Ground-state phase diagram of the Ising model on the triangular lattice

The infinite triangular lattice consists of the integer points (x, y), with metric R² = x² + xy + y². Each site has a spin σ = ±1, and H = Σ J σᵢσⱼ + Σ Y σᵢσⱼσₖσₗ, counting each pair once, with couplings labelled by symmetry class. Y acts on every image of the 4-site cluster (0,0), (1,0), (2,0), (0,1) (12 per site).

class | R² | example | pairs per site
1 | 1 | (0,0) to (1,0) | 3
3 | 4 | (0,0) to (2,0) | 3

Bound the ground-state energy per site, E₀, for all real J₁, J₃ and Y.

With spatial averages C = ⟨σᵢσⱼ⟩ and U = ⟨σᵢσⱼσₖσₗ⟩, the energy per site is E = 3J₁C₁ + 3J₃C₃ + 12YU. An inequality that holds in every state of a small cluster can be averaged over all the cluster's symmetry images. That makes it a linear constraint on these moments in any configuration, periodic or not. Below, a, b, c, … are the values on a cluster's sites, in order, and brackets give the classes of their pairs.

On the straight row a (0,0), b (1,0), c (2,0) [ab, bc in class 1; ac in 3], ⟨(a−b+c)²⟩ = 3 − 4C₁ + 2C₃ ≥ 1, as the sum is odd, so L₁ = 1 − 2C₁ + C₃ ≥ 0.
On the equilateral triangle a (0,0), b (2,0), c (0,2) [all pairs in class 3], (a+b+c)² ≥ 1 gives L₂ = 1 + 3C₃ ≥ 0.
On (0,0), (1,0), (0,1) [all pairs in class 1], (a+b+c)² ≥ 1 gives L₃ = 1 + 3C₁ ≥ 0.
On a (0,0), b (1,0), c (2,0), d (0,1), add these lines, whose means follow the arrows:
  −(ad + bc) → −2C₁
  abcd → U
Over 2⁴ states the least sum is −1, so L₄ = 1 − 2C₁ + U ≥ 0.
On the sites of L₄, add:
  −bd → −C₁
  −ac → −C₃
  abcd → U
Over 2⁴ states the least sum is −1, so L₅ = 1 − C₁ − C₃ + U ≥ 0.
On a (0,0), b (1,0), c (2,0), d (0,1), e (1,1), f (0,2), add:
  abcd + abce + abdf + adef + bcef + cdef → 6U
Over 2⁶ states the least sum is −2, so L₆ = 1 + 3U ≥ 0.
On the sites of L₆, add:
  −(bd + be + de) → −3C₁
  2(ac + af + cf) → 6C₃
  −(abcd + abce + abdf + adef + bcef + cdef) → −6U
Over 2⁶ states the least sum is −3, so L₇ = 1 − C₁ + 2C₃ − 2U ≥ 0.
On the sites of L₆, add:
  2(bd + be + de) → 6C₁
  −(ac + af + cf) → −3C₃
  −(abcd + abce + abdf + adef + bcef + cdef) → −6U
Over 2⁶ states the least sum is −3, so L₈ = 1 + 2C₁ − C₃ − 2U ≥ 0.
On the centred hexagon a (1,0), b (2,0), c (0,1), d (1,1), e (2,1), f (0,2), g (1,2), add:
  −4(ad + bd + cd + de + df + dg) → −24C₁
  −2(ag + bf + ce) → −6C₃
  3(abdf + abdg + acde + acdg + adeg + adfg + bcde + bcdf + bdef + bdfg + cdef + cdeg) → 36U
Over 2⁷ states the least sum is −18, so L₉ = 3 − 4C₁ − C₃ + 6U ≥ 0.
On the sites of L₉, add:
  ab + ac + be + cf + eg + fg − 4(ad + bd + cd + de + df + dg) → −18C₁
  −4(ag + bf + ce) → −12C₃
  3(abdf + abdg + acde + acdg + adeg + adfg + bcde + bcdf + bdef + bdfg + cdef + cdeg) → 36U
Over 2⁷ states the least sum is −18, so L₁₀ = 3 − 3C₁ − 2C₃ + 6U ≥ 0.

These enclose a polytope with 8 vertices. As E is linear, its least value at a vertex bounds E₀ from below.

vertex | k with Lₖ = 0 | C₁ | C₃ | U | E
I | 1, 4, 5, 7, 8 | 1 | 1 | 1 | 3J₁ + 3J₃ + 12Y
II | 3, 5, 6, 8, 10 | −1/3 | 1 | −1/3 | 3J₃ − J₁ − 4Y
III | 2, 3, 6 | −1/3 | −1/3 | −1/3 | −J₁ − J₃ − 4Y
IV | 1, 2, 4, 6, 9 | 1/3 | −1/3 | −1/3 | J₁ − J₃ − 4Y
V | 2, 3, 7, 8 | −1/3 | −1/3 | 1/3 | 4Y − J₁ − J₃
VI | 6, 9, 10 | 1/5 | 1/5 | −1/3 | (3J₁ + 3J₃ − 20Y)/5
VII | 4, 5, 9, 10 | 3/7 | 3/7 | −1/7 | (9J₁ + 9J₃ − 12Y)/7
VIII | 1, 2, 7 | 1/3 | −1/3 | 0 | J₁ − J₃

Periodic structures realize these:
I: σ = +1 everywhere.
II: σ = −1 only where y ≡ 0 mod 2 (2-site cell).
III: σ = +1 only where x − y ≡ 0 mod 3 (3-site √3×√3 cell).
IV: σ = −1 only where y ≡ 0, 1 mod 4 (4-site cell).
V: σ = −1 only where x − y ≡ 0, 1 mod 4 (4-site cell).
VI: σ = +1 only where x − y ≡ 0 mod 5 (5-site cell).
VII: σ = −1 only where 2x − y ≡ 0 mod 7 (7-site √7×√7 cell).
VIII: σ = −1 only where x − y ≡ 0, 1, 2, 3 mod 8 (8-site cell).

As all 8 are realized, the bound is always exact. A realized vertex is a ground state wherever no adjacent vertex (in brackets) is lower, for example:
II: J₁ + 4Y ≥ 0 (I), J₃ ≤ 0 (III), 2Y ≥ J₃ (V), 2J₁ ≥ 3J₃ (VI), 4J₁ + 4Y ≥ 3J₃ (VII).
III: J₃ ≥ 0 (II), J₁ ≥ 0 (IV), Y ≥ 0 (V).
IV: J₁ + 2J₃ + 8Y ≥ 0 (I), J₁ ≤ 0 (III), 4J₃ ≥ J₁ (VI), J₁ + 8J₃ + 8Y ≥ 0 (VII), Y ≥ 0 (VIII).
V: J₁ + J₃ + 2Y ≥ 0 (I), J₃ ≥ 2Y (II), Y ≤ 0 (III), J₁ ≥ 2Y (VIII).
VI: 3J₃ ≥ 2J₁ (II), J₁ ≥ 4J₃ (IV), 3J₁ + 3J₃ + 10Y ≥ 0 (VII).
VII: J₁ + J₃ + 8Y ≥ 0 (I), 3J₃ ≥ 4J₁ + 4Y (II), J₁ + 8J₃ + 8Y ≤ 0 (IV), 3J₁ + 3J₃ + 10Y ≤ 0 (VI).
VIII: J₁ + 2J₃ + 6Y ≥ 0 (I), Y ≤ 0 (IV), 2Y ≥ J₁ (V).

The last table starts from the box in which each moment has its own range, and admits the Lₖ by cluster size. It counts the region's vertices and those that a structure realizes. The searches whose results were kept took 1 s.

inequalities | vertices | realized | relative volume
none | 8 | 1 | 12.6
up to 3 sites | 8 | 1 | 4.21
up to 4 sites | 10 | 3 | 2.75
up to 6 sites | 7 | 6 | 1.01
up to 7 sites | 8 | 8 | 1.00